Band minimum with Raman-type spin–orbit coupling, in a square lattice with plane group p4mm

A spin-½ particle in the infinite plane has H = p² + 0.5 p₁σy + 0.05 σz + V, where p₁ and p₂ are the components of −i∇ along ∇x and across it (on the side of ∇y), and

V = −0.6 C₁ − 0.3 C₂ − 0.4 C₃
C₁ = cos x + cos y
C₂ = cos 2x + cos 2y
C₃ = cos 2x cos y + cos x cos 2y

Lengths are in units of a/2π and energies of (2πħ/a)²/2m, for a square of side a. Reciprocal vectors G = (h, j) have integer entries, and |G|² = h² + j². Bound its least energy E₁ over all Bloch vectors.

Bounds are rounded outwards (lower ones down, upper ones up), and squared distances are rounded up. Percentages come from the printed numbers.

Term by term, V ≥ v = −(0.6×2 + 0.3×2 + 0.4×2) = −2.6. First bound E₀, the least energy of p² + V, whose eigenfunction is positive and so fully symmetric.

function | t = p² | mean square
f₁ = 1 | 0 | 1
f₂ = cos x + cos y | 1 | 1
f₃ = cos x cos y | 2 | 1/4
f₄ = cos 2x + cos 2y | 4 | 1
f₅ = cos 2x cos y + cos x cos 2y | 5 | 1/2
f₆ = cos 2x cos 2y | 8 | 1/4
f₇ = cos 3x + cos 3y | 9 | 1
f₈ = cos 3x cos y + cos x cos 3y | 10 | 1/2

C₁f₁ = f₂
C₂f₁ = f₄
C₃f₁ = f₅
Vf₁ = −0.6 f₂ − 0.3 f₄ − 0.4 f₅
C₁f₂ = f₁ + 2 f₃ + (1/2) f₄
C₂f₂ = (1/2) f₂ + f₅ + (1/2) f₇
C₃f₂ = f₃ + (1/2) f₄ + f₆ + (1/2) f₈
Vf₂ = −0.6 f₁ − 0.15 f₂ − 1.6 f₃ − 0.5 f₄ − 0.3 f₅ − 0.4 f₆ − 0.15 f₇ − 0.2 f₈

Orthogonal to f₁ and f₂, p² + V ≥ t + v ≥ 2 − 2.6 = −0.6. So E = −1.076 is a lower bound if the Schur complement of p² + V − E on f₁ and f₂ is nonnegative. Each other function lowers that by at most the product of its couplings over t + v − E, which leaves [[a, b], [b, c]], with
a = 1.076 − 0.09/2.476 − 0.08/3.476 ≥ 1.0166
c = 1.926 − 0.64/0.476 − 0.25/2.476 − 0.045/3.476 − 0.04/6.476 − 0.0225/7.476 − 0.02/8.476 ≥ 0.456
|b| = |−0.6 − 0.15/2.476 − 0.06/3.476| ≤ 0.6779
As a > 0 and ac ≥ b², E₀ ≥ −1.076. From above, f₁ + u f₂ has energy (−1.2 u + 0.85 u²)/(1 + u²), and u = 0.52 gives E₀ ≤ −0.310. More functions give −0.51099 ≤ E₀ ≤ −0.51098.

Without V the least energy is min [p² − √(0.25 p² + 0.0025)] = −0.0725, so E₁ ≥ −2.6725. Multiplying the minimizing spinor plane wave by that eigenfunction gives E₁ ≤ E₀ − 0.0725 ≤ −0.5834. Completing squares, H = (p₁ + 0.25σy)² + p₂² − 0.0625 + 0.05σz + V. A gauge field, even a matrix one, can't bring the kinetic energy below that of the spinor's modulus, so this diamagnetic inequality gives E₁ ≥ E₀ − 0.0625 − 0.05 ≥ −0.6235. Or give a share s of p² to the spin terms and the rest to V, and add the two parts' least energies. These rows include the best of s = 0.1, 0.2, …, 0.9:

s | spin part ≥ | lattice part ≥ | E₁ ≥
0.1 | −0.6260 | −0.5705 | −1.1965
0.3 | −0.2114 | −0.7251 | −0.9365
0.5 | −0.1300 | −0.9432 | −1.0732

V's symmetries that keep the two axes, with the spin turned to match and time reversed for each reflection, leave 1/4 of the zone, a quadrilateral with corners Γ = (0, 0), X = (1/2, 0), X′ = (0, 1/2) and M = (1/2, 1/2). Keep 138 spinor waves, and use H ≥ p² − 0.5 |p| − 2.65 on the rest, with |p| ≥ |G| − max |k|, in a Schur complement at energy 0.5, to get a lower matrix. Cut the domain into cells, and let μ be the lower matrix's least eigenvalue at k, which is at most the lowest band there. For any point c, μ − |k − c|² is concave in k, so its least value at the corners bounds the whole cell. With rounded entries, eight triangles give E₁ ≥ −0.6272:

corners | μ there | c | squared distance to c | least difference
Γ, (0, 1/4), (1/4, 1/4) | −0.6022, −0.5840, −0.5851 | (0.11, 0.11) | 0.0242, 0.0317, 0.0392 | −0.6264
Γ, (1/4, 0), (1/4, 1/4) | −0.6022, −0.6033, −0.5851 | (0.13, 0.09) | 0.0250, 0.0225, 0.0400 | −0.6272
(0, 1/4), X′, (1/4, 1/4) | −0.5840, −0.5638, −0.5851 | (0.13, 0.33) | 0.0233, 0.0458, 0.0208 | −0.6096
(1/4, 0), X, (1/4, 1/4) | −0.6033, −0.5980, −0.5851 | (0.36, 0.09) | 0.0202, 0.0277, 0.0377 | −0.6257
(1/4, 1/4), X′, (1/4, 1/2) | −0.5851, −0.5638, −0.5647 | (0.15, 0.35) | 0.0200, 0.0450, 0.0325 | −0.6088
(1/4, 1/4), (1/4, 1/2), M | −0.5851, −0.5647, −0.5599 | (0.35, 0.35) | 0.0200, 0.0325, 0.0450 | −0.6051
(1/4, 1/4), X, (1/2, 1/4) | −0.5851, −0.5980, −0.5800 | (0.39, 0.11) | 0.0392, 0.0242, 0.0317 | −0.6243
(1/4, 1/4), (1/2, 1/4), M | −0.5851, −0.5800, −0.5599 | (0.36, 0.33) | 0.0185, 0.0260, 0.0485 | −0.6084

Ritz's value at (13/64, 0), found by the bisection below, gives E₁ ≤ −0.603548. The slack is the distance to the best upper bound, as a share of E₀ − E₁ ≈ 0.0926. Now bisect the worst cell repeatedly, each half keeping its parent's bound if that is better. Here the corner values and distances aren't rounded.

method | E₁ ≥ | slack | time
diamagnetic | −0.6235 | 22% | –
sharing, s = 0.3 | −0.9365 | 360% | –
two triangles | −0.7075 | 112% | 36 ms
eight triangles | −0.6262 | 24% | 0.2 s
30 triangles | −0.6052 | 1.8% | 0.8 s
120 triangles | −0.603568 | 0.022% | 3.4 s

So −0.603568 ≤ E₁ ≤ −0.603548. At Γ the band is at least −0.6022, so the minimum isn't there. The spin terms gain between 1.27 and 1.28 times what they do without V. At other couplings:

spin–orbit terms times | E₀ − E₁ | without V | a near-best k
0.5 | [0.0597, 0.0598] | 0.0500 | (0, 0)
1 | [0.0925, 0.0926] | 0.0725 | (0.20, 0)
1.5 | [0.1728, 0.1729] | 0.1451 | (0.50, 0)